22 particles with the Riesz repulsion 1/r⁹ in a periodic 3D cell

22 identical classical particles lie in a periodic cell of volume 22, which is a right prism over a 60° rhombus, with c/a = √(8/3). They and their images interact by v(r) = 1/r⁹. Enclose e₀, the least value of the energy per particle e.

Bounds, including those on the frustration, are rounded outwards (lower ones down, upper ones up). Gaps come from the printed bounds.

The edges are 2.496, 2.496, 4.076, and the wave exp(2πik·x) with indices (n₁ n₂ n₃) has k² = q/149.56, where q = 32n₁² + 32n₂² + 9n₃² − 32n₁n₂. Take Ewald's split v = s + w with s = ∫ exp(−τr²) τ^(7/2) dτ/Γ(9/2) over τ > π, and let a hat denote the Fourier transform. Then e = b + ½ Σ s(r) + ½ Σ m ŵ(k). The first sum is over a particle's partners and images, averaged over particles, and the second over k ≠ 0, with m = |Σ exp(2πik·x)|²/484. The constant is b = [ŵ(0) − w(0)]/2 = 0.8246. Both sums are nonnegative, so e₀ ≥ 0.82.

A Bravais lattice fits if its reciprocal basis has integer indices with determinant ±22. The best found are:
basis | q | first three r (partners) | ½ Σ s | ½ Σ m ŵ | e, at most
(0 2 0) (1 0 4) (2 0 −3) | 128, 176, 209 | 0.98 (2), 1.006 (2), 1.135 (2) | 1.898 | 0.289 | 3.012
(2 2 0) (1 0 4) (1 −1 −3) | 128, 176, 177 | 0.98 (2), 1.006 (2), 1.11 (2) | 1.969 | 0.297 | 3.091
(0 2 1) (2 2 −2) (1 0 4) | 137, 164, 176 | 0.954 (2), 1.038 (2), 1.104 (2) | 2.021 | 0.288 | 3.134
(2 2 1) (1 0 4) (2 0 −3) | 137, 176, 209 | 0.933 (2), 1.104 (2), 1.152 (2) | 2.069 | 0.280 | 3.174
The best of 304 numerical descents is lower by 0.490. A particle's nearest partners average 1 at 1.03–1.04, 7.82 at 1.06–1.13, 0.82 at 1.15–1.16, 0.18 at 1.18, 0.091 at 1.22 and 0.55 at 1.25, and its verified energy gives e₀ ≤ 2.522.

Following Delsarte and Yudin, move a function g(x) = Σ g_k cos(2πk·x)/22 from the first sum to the second. Both stay nonnegative if g lies below s summed over images and g_k ≥ −ŵ(k), and the bound rises by [g₀ − g(0)]/2. Linear programs find g, and Taylor bounds on boxes prove the inequality. Gaps are relative to the 1.70 between b and the upper bound. Unused waves have g_k = 0, so their ½ Σ m ŵ is dropped, which is listed for the best trial on the same scale. The relaxed (dual) optimum can give an unused wave an impossible m ≤ −0.002, and the first with k² < 5.5 is named.
q up to | waves | lower bound | gap | dropped | violated | seconds
41 | 22 | 1.05 | 87% | 15% | m(1 1 2) = −0.28 | 0.2
105 | 54 | 1.694 | 49% | 13% | m(1 1 3) = −0.19 | 0.3
177 | 134 | 2.118 | 24% | 4.7% | m(3 2 2) = −0.13 | 0.4
356 | 336 | 2.260 | 15% | under 0.1% | m(3 2 4) = −0.17 | 0.7
548 | 662 | 2.297 | 13% | under 0.1% | m(1 1 8) = −0.025 | 4.6
729 | 1002 | 2.300 | 13% | under 0.1% | m(5 4 4) = −0.0063 | 6.4
So 2.300 ≤ e₀ ≤ 2.522.

Some waves of the best certificate, with m averaged over those related by symmetry (uncertified; 0 means zero within the solvers' tolerance):
indices | number | q | k | ŵ | ŵ + g_k | m, relaxed | m, trial
(0 0 1) | 2 | 9 | 0.245 | 3.76 | 10.3 | 0 | 0.0003
(1 1 0) | 6 | 32 | 0.463 | 1.95 | 5.70 | 0 | 0.00031
(0 0 2) | 2 | 36 | 0.491 | 1.75 | 5.37 | 0 | 0.00039
(0 0 3) | 2 | 81 | 0.736 | 0.533 | 1.74 | 0 | 0.00070
(2 1 0) | 6 | 96 | 0.801 | 0.364 | 0.512 | 0 | 0.0070
(2 1 1) | 12 | 105 | 0.838 | 0.290 | 0.367 | 0 | 0.013
(1 1 3) | 12 | 113 | 0.869 | 0.238 | 0.447 | 0 | 0.0063
(2 2 0) | 6 | 128 | 0.925 | 0.164 | 0.0032 | 0 | 0.0053
(2 1 2) | 12 | 132 | 0.939 | 0.148 | 0.026 | 0 | 0.023
(2 2 1) | 12 | 137 | 0.957 | 0.131 | 0 | 0.033 | 0.0068
(0 0 4) | 2 | 144 | 0.981 | 0.111 | 0.17 | 0 | 0.0090
(2 2 2) | 12 | 164 | 1.047 | 0.0679 | 0 | 0.13 | 0.026
(1 1 4) | 12 | 176 | 1.085 | 0.0509 | 0 | 0.060 | 0.035
(2 1 3) | 12 | 177 | 1.088 | 0.0496 | 0 | 0.25 | 0.27
(2 2 3) | 12 | 209 | 1.182 | 0.0231 | 0 | 0.20 | 0.28
(3 2 0) | 12 | 224 | 1.224 | 0.0162 | 0 | 0.15 | 0.31
(0 0 5) | 2 | 225 | 1.227 | 0.0158 | 0 | 0.37 | 0.20
(3 2 1) | 24 | 233 | 1.248 | 0.0131 | 0 | 0.095 | 0.028
(2 1 4) | 12 | 240 | 1.267 | 0.0111 | 0.033 | 0 | 0.012
(1 1 5) | 12 | 257 | 1.311 | 0.00744 | 0.00057 | 0 | 0.0050
Over all waves, and from unrounded values, the trial's ½ Σ (ŵ + g_k) m is 57% of the gap, with 13% from (2 1 1), and its pairs' s − g is the rest.

The infinite fcc crystal has e = 2.2084. This cell provably frustrates it, by between 0.091 and 0.32 per particle.